Quantum free energy of scalar vibrations on a two-dimensional net with coordination 4 and 5 at T = 1/8

The infinite net has sites A to E in each cell (r₁,r₂). The bonds are A–B(1,0), A–C, A–D(1,−1), A–E, A–E(0,−1), B–C, B–D, B–D(0,−1), C–D, C–E, C–E(0,−1) and their translates, where a bare letter means cell 0. Each site has one displacement u, with mass 1. Bonds have energy ½κ(u − u′)², with κ = 1 on every bond. With ħ and Boltzmann's constant 1, bound W, the excess of the quantum over the classical free energy per mode.

Bounds are rounded outwards (lower ones down, upper ones up), and the gaps between them come from the printed numbers.

W is the mean of g = T ln(sinh y/y), y = 4√x, over the eigenvalues x = ω² of D, the matrix of force constants. As a sum of T ln(1 + x/ν²) over Matsubara frequencies ν, g(x) has derivatives of alternating sign. The absolute entries of D map the site weights (6, 4, 6, 4, 5) to (54, 36, 54, 36, 44), at most 9 times as much, so x ≤ 9.

Summing the squares in a row of Dᵏ gives the diagonal of D²ᵏ.
At A and C, D²: 5² + 5×1² = 30; D⁴: 30² + 5×8² + 10×1² = 1230; D⁶: 190² + 5×56² + 4×12² + 4×11² + 2×10² + 7×2² + 8×1² = 53076.
At B and D, D²: 4² + 4×1² = 20; D⁴: 20² + 2×8² + 2×7² + 10×1² = 636; D⁶: 110² + 2×56² + 2×42² + 4×11² + 6×10² + 4×2² + 10×1² = 23010.
At E, D²: 4² + 4×1² = 20; D⁴: 20² + 4×8² + 2×2² + 8×1² = 672; D⁶: 112² + 4×56² + 2×24² + 4×11² + 4×10² + 6×2² + 8×1² = 27156.

For k = 0, 1, …, the moments mₖ = ⟨xᵏ⟩ begin 1, 22/5, 24, 712/5, 4404/5, 27892/5, 179328/5, 1165172/5. The means of (9 − x)xᵏ begin 23/5, 78/5, 368/5, 2004/5, 11744/5, 14340.

A Gauss, Radau or Lobatto rule replaces the spectrum by a few weighted nodes with the same moments up to order K, fixing none, one or both ends of x's range as nodes. The others are the roots of a polynomial that is orthogonal under the weight which vanishes at those ends. The rule integrates a Hermite interpolant of g, whose remainder has one sign, so rules with a node at 0 give lower bounds and the others upper bounds.
K = 1: Lobatto gives (23/45) g(0) + (22/45) g(9), so W ≥ 0.539.
   Gauss gives g(22/5), so W ≤ 0.697.
K = 2: Radau gives (29/150) g(0) + (121/150) g(60/11), so W ≥ 0.646.
   Radau gives (529/645) g(78/23) + (116/645) g(9) ≈ 0.4794 + 0.1983, so W ≤ 0.678.
K = 3: Lobatto gives (119/828) g(0) + 0.77218 g(184/39) + (632/7515) g(9) ≈ 0 + 0.5630 + 0.0927, so W ≥ 0.655.
   Gauss, from the roots of 29x² − 230x + 316, gives 0.4011 g(1.768) + 0.5989 g(6.163) ≈ 0.148 + 0.520, so W ≤ 0.668.
K = 4: Radau, from the roots of 158x² − 1431x + 2692, gives (469/6730) g(0) + 0.41493 g(2.6659) + 0.51538 g(6.3911) ≈ 0 + 0.2055 + 0.4577, so W ≥ 0.6632.
   Radau, from the roots of 85x² − 621x + 746, gives 0.3449 g(1.516) + 0.62882 g(5.7901) + (134/5105) g(9) ≈ 0.11371 + 0.52408 + 0.02895, so W ≤ 0.6668.
K = 5: Lobatto, from the roots of 2611x² − 22320x + 38222, gives 0.05755 g(0) + 0.3809 g(2.369) + 0.55175 g(6.1795) + 0.009791 g(9) ≈ 0 + 0.17359 + 0.47957 + 0.01080, so W ≥ 0.6639.
   Gauss, from the roots of 469x³ − 5235x² + 15821x − 10758, gives 0.20275 g(0.95710) + 0.35066 g(3.6641) + 0.446593 g(6.54085) ≈ 0.04702 + 0.21601 + 0.40258, so W ≤ 0.6657.
K = 6: Radau, from the roots of 1793x³ − 22995x² + 87487x − 91926, gives 0.0385092 g(0) + 0.271683 g(1.7347) + 0.297435 g(4.4532) + 0.392373 g(6.6370) ≈ 0 + 0.09894 + 0.20875 + 0.35702, so W ≥ 0.66471.
   Radau, from the roots of 16499x³ − 172935x² + 474541x − 279918, gives 0.16864 g(0.81103) + 0.341012 g(3.26650) + 0.486823 g(6.40401) + 0.0035207 g(9) ≈ 0.034294 + 0.194295 + 0.432941 + 0.003882, so W ≤ 0.66542.

Gaps are relative to the last row's midpoint, W ≈ 0.665, and some odd K are skipped.
K | W ≥ | W ≤ | gap/W
6 | 0.66471 | 0.66542 | 0.11%
7 | 0.66484 | 0.66520 | 0.054%
8 | 0.66500 | 0.66517 | 0.026%
10 | 0.665066 | 0.665106 | 0.0060%
12 | 0.665080 | 0.665092 | 0.0018%
14 | 0.6650846 | 0.6650875 | 0.00044%
16 | 0.66508557 | 0.66508633 | 0.00011%
17 | 0.66508568 | 0.66508611 | 6.5×10⁻⁵%
These rules and 20 exact moments took 0.1 s. The Wigner–Kirkwood series begins 22/15 − 64/15 + 364544/14175 − 1503232/7875 ≈ −168.0, with growing terms. At K = 8, knowing only x ≤ 18 gives W ≤ 0.66519, and having no ceiling W ≤ 0.66520, which multiply the gap by 1.1 and 1.2.

Doubling the mass of every B changes the moments to 1, 4, 104/5, 599/5, 3629/5, …, and K = 17 then gives 0.61814221 ≤ W′ ≤ 0.61814269. The reduced isotopic partition-function ratio r per B has ln r = 5(W − W′)/T, so 1.877719 ≤ ln r ≤ 1.877756, where Bigeleisen and Mayer's first-order formula gives 5.33.